Consistent marginals for the spin-1 Heisenberg chain with biquadratic exchange

Each site n ∈ ℤ has a spin Sₙ of length 1 (ħ = 1), and

H = Σₙ [Sₙ·Sₙ₊₁ − 0.25 (Sₙ·Sₙ₊₁)²].

Bound the ground-state energy per site, e, by requiring a cluster's density matrix to look translation invariant.

Gaps and percentages come from the printed, rounded numbers.

On S₁…S₄, sharing each term equally among its copies gives

K = (1/3) (S₁·S₂ + S₂·S₃ + S₃·S₄) − (1/12) [(S₁·S₂)² + (S₂·S₃)² + (S₃·S₄)²],

whose translates add up to H. The lowest sectors of K begin at −2.295 for total spin 0 (3 multiplets), −1.957 for 1 (6) and −1.456 for 2 (6). The lowest is a root of 144λ³ + 504λ² + 417λ + 43. So e ≥ −2.295 (bounds are verified and rounded outwards). Averaged over translations, the true state has the same reduced density matrix (marginal) on S₁S₂S₃ and S₂S₃S₄, and minimizing ⟨K⟩ under that condition raises the bound to −2.186. To see what matters, each row below requires one more operator to have the same mean on all its copies in the cluster. Each was picked for its gain and simplicity, from up to 13 tried at that step.

operator | copies' means in the previous optimal density matrix | e ≥ | part of the full gain so far
Sₙ·Sₙ₊₁ | −1.83, −0.93, −1.83 | −2.186 | 100%

The multipliers of these conditions add terms that cancel between translates. Rounded, they give the certificate

K′ = 0.25 S₁·S₂ + 0.5 S₂·S₃ + 0.25 S₃·S₄ − 0.0625 (S₁·S₂)² − 0.125 (S₂·S₃)² − 0.0625 (S₃·S₄)².

For total spin 0, with S₁ + S₂ of length 0, 1 or 2, the matrix is [[−5/3, 3√3/8, −√5/24], [3√3/8, −9/8, √15/8], [−√5/24, √15/8, −17/24]]. The lowest sectors of K′ begin at −(5 + √14)/4 ≈ −2.1854 for total spin 0, −2.031 for 1 and −1.771 for 2. So e ≥ −2.186.

On S₁…S₅, equal shares give −2.1259, and equal marginals on S₁…S₄ and S₂…S₅ give −2.0826.

operator | copies' means in the previous optimal density matrix | e ≥ | part of the full gain so far
Sₙ·Sₙ₊₁ | −1.64, −1.24, −1.24, −1.64 | −2.0827 | 99.8%

Rounded, the multipliers of these conditions give

K″ = 0.15 S₁·S₂ + 0.35 S₂·S₃ + 0.35 S₃·S₄ + 0.15 S₄·S₅ − 0.05 (S₁·S₂)² − 0.075 (S₂·S₃)² − 0.075 (S₃·S₄)² − 0.05 (S₄·S₅)².

The lowest sectors of K″ begin at −1.895 for total spin 0, −2.0828 for 1 and −1.746 for 2. So e ≥ −2.0828. The last row's −2.0827 uses the multipliers before rounding, and the full −2.0826 uses all the conditions, in separate certificates.

Matrix-product states of bond dimension χ give e ≤ −1.911 (χ = 2), −1.982 (χ = 4), −2.012 (χ = 8), −2.014 (χ = 16) and −2.015 (χ = 32). The best product state found has −1.500, so the correlation energy is about 0.515. The table's three lower bounds impose no condition, equal means for the terms of H, and equal marginals. The gap from the third to −2.015 is given relative to the correlation energy.

cluster | states | no condition | terms of H | marginals | gap | time
S₁S₂ | 9 | −3 | −3 | −3 | 191% | 0.4 s
S₁S₂S₃ | 27 | −2.186 | −2.186 | −2.186 | 33% | 0.06 s
S₁…S₄ | 81 | −2.295 | −2.186 | −2.186 | 33% | 0.1 s
S₁…S₅ | 243 | −2.1259 | −2.0827 | −2.0826 | 13% | 0.2 s
S₁…S₆ | 729 | −2.168 | −2.0826 | −2.0826 | 13% | 0.3 s
S₁…S₇ | 2187 | −2.097 | −2.051 | −2.050 | 6.8% | 4 s

Hence −2.050 ≤ e ≤ −2.015. The lower bound comes from the marginals on S₁…S₇, by a separate certificate that is not printed. On S₁…S₇, operators outside H close 3% of the gap left at −2.051.

uncertified mean | optimum on 4 spins | on 7 | trial state
Sₙ·Sₙ₊₁ | −1.485 | −1.399 | −1.383
(Sₙ·Sₙ₊₁)² | 2.802 | 2.603 | 2.527

The optimum has entropy under 0.01 bits on S₁…S₄ but 1.58 on S₁S₂S₃, a drop that no translation-invariant state can have. On S₁…S₇ the drop is 0.48 bits.

With coefficient g on O = (Sₙ·Sₙ₊₁)², equal marginals within S₁…S₆ and freshly optimized trial states with χ ≤ 16 give:

g | e ≥ | e ≤ | product state | gap | ⟨O⟩ at the optimum | in the trial state
−0.125 | −1.755 | −1.703 | −1.250 | 11% | 2.589 | 2.456
−0.25 | −2.0826 | −2.014 | −1.500 | 13% | 2.653 | 2.523
−0.375 | −2.418 | −2.333 | −1.750 | 15% | 2.700 | 2.575
−0.5 | −2.758 | −2.658 | −2.000 | 15% | 2.735 | 2.623
−0.75 | −3.448 | −3.322 | −2.500 | 15% | 2.781 | 2.682